Exact dimer ground states of a spin-(3/2, 3/2, ½, ½) chain with two dimers per cell

Each cell n ∈ ℤ has spins aₙ, bₙ, cₙ and dₙ of lengths 3/2, 3/2, ½ and ½ (ħ = 1), in that order. With Tₙ = aₙ + bₙ and Uₙ = cₙ + dₙ,

H = D + λV, D = Σₙ [0.5 Tₙ² + 0.5 Uₙ²], V = Σₙ [dₙ·Tₙ₊₁ + 2 bₙ·Uₙ].

Singlets on these dimers have energy 0. Bracket the range −λ₋ ≤ λ ≤ λ₊ in which no state is lower.

Bounds are rounded outwards (lower ones down, upper ones up), but values after ≈ are rounded to the nearest. Percentages come from the printed bounds.

If C is a spin, or a sum of spins, outside a dimer of total spin T, and has length at most ℓ, then −r T²/2 ≤ C·T ≤ ℓ T²/2, with r = 1 for ℓ = ½ and ℓ + 1 otherwise, the triplet being the worst case. H ≥ 0 as long as each dimer's term in D pays for its terms in λV.

For λ > 0, the terms of V, grouped by dimer, obey dₙ₋₁·Tₙ ≥ −Tₙ²/2 and 2 bₙ·Uₙ ≥ −5 Uₙ²/2, so λ₊ ≥ 1/5. H is also the sum of the translates of

0.5 T₂² + 0.5 U₂² + λ[d₁·T₂ + 2 b₂·U₂],

which on d₁…d₂ first turns negative at |λ| = 0.3501 for total spin ½, 0.3855 for 3/2, 1.1451 for 5/2 and 7.3242 for 7/2 (and no sooner for any other), so λ₊ ≥ 0.35.

Any state with ⟨λV⟩ < 0 wins once |λ| > ⟨D⟩/|⟨V⟩|. Trial states that gained little or nothing are left out. As a product state that repeats every two cells, couple a₁ + c₁ (spin 2) with b₁ to total spin ½, pointing up, so that ⟨a₁·b₁⟩ = −27/8, ⟨b₁·c₁⟩ = −9/8, ⟨aᶻ₁⟩ = 3/4, ⟨cᶻ₁⟩ = 1/4 and ⟨bᶻ₁⟩ = −1/2; likewise a₂ + c₂ with b₂, pointing down; point d₁ up and d₂ down. Per cell this has ⟨D⟩ = 5/4 and ⟨V⟩ = −23/8, so λ₊ ≤ 10/23 ≈ 0.4348. The best state of a finite run, with singlets elsewhere, gives λ₊ ≤ 0.3774 on a₁…d₁ (total spin 1), 0.3732 on c₁…d₂ (1) and 0.3629 on a₁…d₂ (1). Matrix-product states of bond dimension χ give λ₊ ≤ 1.3675/3.8400 ≤ 0.3562 (χ = 8) and 1.2750/3.5871 ≤ 0.3555 (χ = 16). Sharing each term among its copies in a cluster, equally or optimally, gives these lower bounds on λ₊:

best cluster tried of each length | equal shares | optimized | short of 0.3555 by | time
d₁…d₂ | 0.3500 | 0.3500 | 1.5% | 0.03 s
d₁…a₃ | 0.3500 | 0.3500 | 1.5% | 0.04 s
b₁…d₂ | 0.1999 | 0.3500 | 1.5% | 0.09 s
a₁…d₂ | 0.343 | 0.3532 | 0.65% | 0.9 s
d₁…d₃ | 0.3500 | 0.3536 | 0.53% | 6 s

So 0.3536 ≤ λ₊ ≤ 0.3555. The lower bound comes from the row d₁…d₃, and the upper from the state with χ = 16, by separate certificates that are not printed.

For λ < 0, the terms of −V, grouped by dimer, obey −dₙ₋₁·Tₙ ≥ −(1/2) Tₙ²/2 and −2 bₙ·Uₙ ≥ −3 Uₙ²/2, so λ₋ ≥ 1/3. H is also the sum of the translates of

0.5 T₂² + 0.5 U₂² + λ[d₁·T₂ + 2 b₂·U₂],

which on d₁…d₂ first turns negative at |λ| = 0.5052 for total spin ½, 0.4614 for 3/2, 0.7108 for 5/2 and 1.0899 for 7/2 (and no sooner for any other), so λ₋ ≥ 0.461.

As a product state that repeats every cell, couple b₁ + c₁ (spin 2) with a₁ to total spin ½, pointing up, so that ⟨a₁·b₁⟩ = −27/8, ⟨a₁·c₁⟩ = −9/8, ⟨bᶻ₁⟩ = 3/4, ⟨cᶻ₁⟩ = 1/4 and ⟨aᶻ₁⟩ = −1/2; point d₁ up. Per cell this has ⟨D⟩ = 5/4 and ⟨V⟩ = 19/8, so λ₋ ≤ 10/19 ≈ 0.5263. Finite runs give λ₋ ≤ 0.4808 on a₁…d₁ (total spin 1), 0.4758 on c₁…d₂ (1) and 0.4677 on a₁…d₂ (1). Matrix-product states give λ₋ ≤ 1.3766/2.9516 ≤ 0.4664 (χ = 4) and 1.3470/2.9006 ≤ 0.4644 (χ = 8). Clusters give these lower bounds on λ₋:

best cluster tried of each length | equal shares | optimized | short of 0.4644 by | time
d₁…d₂ | 0.4613 | 0.4613 | 0.67% | 0.04 s
d₁…a₃ | 0.4613 | 0.4613 | 0.67% | 0.06 s
d₁…b₃ | 0.406 | 0.4613 | 0.67% | 0.3 s
a₁…d₂ | 0.450 | 0.4624 | 0.43% | 1 s
d₁…d₃ | 0.4613 | 0.4631 | 0.28% | 5 s

So 0.4631 ≤ λ₋ ≤ 0.4644. The lower bound comes from the row d₁…d₃, and the upper from the state with χ = 8, by separate certificates that are not printed.